Flux 0 or π in the spinless t–V model on a chain with triangles, four-rings and four sites per cell

Spinless fermions move on an infinite one-dimensional lattice with sites A, B, C and D in each cell. Each cell's bonds, with the far end's cell offset in brackets, are of four types:
  α: A–B
  β: A–C, A–D, B–C, B–D
  γ: C–D
  δ: A–A(1), B–B(1)
Coordination numbers are 5 for A and B, and 3 for C and D.

  H = Σ_bonds [−t T_ij + V n_i n_j],

with T_ij = c†_i c_j + h.c. and n_i = c†_i c_i. Here t = 1 and V = 4. In a second model t has the opposite sign on A–B, in every cell. Which has the lower ground-state energy per site e, at n = 1/8, 1/4, 1/2, 5/8 and 3/4 fermions per site?

Bounds are rounded outwards (lower ones down, upper ones up), and a tiny safety margin can shift even round values. Gaps come from the printed numbers.

Only the product of signs around a ring matters. The mean diagonal element of the k-th power of the matrix −t_ij sums closed walks of k steps. For k = 2 to 5 it is 4, −6, 38 and −100 in the first model, and 4, 0, 30 and 20 in the second, so rings of three sites tell them apart.

Lower bounds come from Anderson's argument. In a symmetry-averaged state equivalent terms have equal means, so one cell of H − μ Σ n_i has the same mean as any cluster operator h with the same total coefficient for each type of term. That mean is at least the lowest level of h over all particle numbers. The equivalent sites are A ~ B and C ~ D. In the second model the symmetries may change signs of c, so within a type a hopping on a reversed bond counts with a minus sign. The coefficients are optimized on the sites A0 A1 B1 C1 D1 A2, and then on A0 B0 C0 D0 A1 B1 C1 D1 A2 B2 C2 D2 A3, in 3 s a point. Sites are named by position, so B1 is site B of cell 1. Upper bounds are from matrix-product states of bond dimension up to 56. The gap between the two is given relative to the energy that the upper bound gains over uncorrelated sites, filled at random.

For the first model at n = 1/2, with sites numbered from 1 as listed, the coefficients on six sites, at μ = 7.28, round to
  h = −T_23 − 2.65(T_24 + T_25)/2 − 1.35(T_34 + T_35)/2 − T_45 − 2(T_12 + T_26)/2 + 4 n_2 n_3 + 12.23(n_2 n_4 + n_2 n_5)/2 + 3.77(n_3 n_4 + n_3 n_5)/2 + 4 n_4 n_5 + 8(n_1 n_2 + n_2 n_6)/2 − 0.94(n_1 + n_6)/2 − 9.27 n_2 − 4.35 n_3 − 14.56(n_4 + n_5)/2.
With 0, 1, 2, … fermions the lowest levels are about 0.00, −11.11, −12.609, −12.608, −12.607, −12.606, 2.88. The proved minimum gives e ≥ [−12.6093 + 7.28 × 2]/4 ≥ 0.4876. A separate certificate, not shown, has less rounded coefficients, and its own minimum over all particle numbers gives 0.4878.

For the second, the coefficients on six sites, at μ = 7.72, round to
  h = T_23 − 3.17(T_24 + T_25)/2 − 0.83(T_34 + T_35)/2 − T_45 − 2(T_12 + T_26)/2 + 4 n_2 n_3 + 10.48(n_2 n_4 + n_2 n_5)/2 + 5.52(n_3 n_4 + n_3 n_5)/2 + 4 n_4 n_5 + 8(n_1 n_2 + n_2 n_6)/2 − 1.63(n_1 + n_6)/2 − 8.5 n_2 − 5.31 n_3 − 15.44(n_4 + n_5)/2.
The levels are about 0.00, −10.97, −13.938, −13.72, −13.941, −13.59, 1.12. The proved minimum gives e ≥ [−13.9409 + 7.72 × 2]/4 ≥ 0.3747. A separate certificate with less rounded coefficients gives 0.3751.

The table's other lower bounds, including all those on 13 sites, come from separate certificates that are not shown. Unless stated otherwise, what follows uses the better lower bound in each row.
n | model | lower bound, 6 sites | lower bound, 13 sites | upper bound | uncorrelated sites | gap
1/8 | first | −0.5296 | −0.4664 | −0.4501 | 0.1250 | 2.8%
1/8 | second | −0.3751 | −0.3455 | −0.3319 | 0.1250 | 3.0%
1/4 | first | −0.7322 | −0.6996 | −0.6978 | 0.5000 | 0.15%
1/4 | second | −0.6047 | −0.5563 | −0.5532 | 0.5000 | 0.29%
1/2 | first | 0.4878 | 0.5477 | 0.5522 | 2.0000 | 0.31%
1/2 | second | 0.3751 | 0.4620 | 0.4716 | 2.0000 | 0.63%
5/8 | first | 1.5017 | 1.5686 | 1.6116 | 3.1250 | 2.8%
5/8 | second | 1.4065 | 1.4977 | 1.5335 | 3.1250 | 2.2%
3/4 | first | 2.7949 | 2.8549 | 2.8684 | 4.5000 | 0.83%
3/4 | second | 2.7518 | 2.8335 | 2.8464 | 4.5000 | 0.78%

The second energy minus the first lies, at
  n = 1/8: between −0.3455 + 0.4501 = 0.1046 and −0.3319 + 0.4664 = 0.1345, so the first model is lower.
  n = 1/4: between −0.5563 + 0.6978 = 0.1415 and −0.5532 + 0.6996 = 0.1464, so the first model is lower.
  n = 1/2: between 0.4620 − 0.5522 = −0.0902 and 0.4716 − 0.5477 = −0.0761, so the second model is lower.
  n = 5/8: between 1.4977 − 1.6116 = −0.1139 and 1.5335 − 1.5686 = −0.0351, so the second model is lower.
  n = 3/4: between 2.8335 − 2.8684 = −0.0349 and 2.8464 − 2.8549 = −0.0085, so the second model is lower.
The 6-site bounds already decide n = 1/8, 1/4 and 1/2. By continuity the two energies cross between n = 1/4 and 1/2.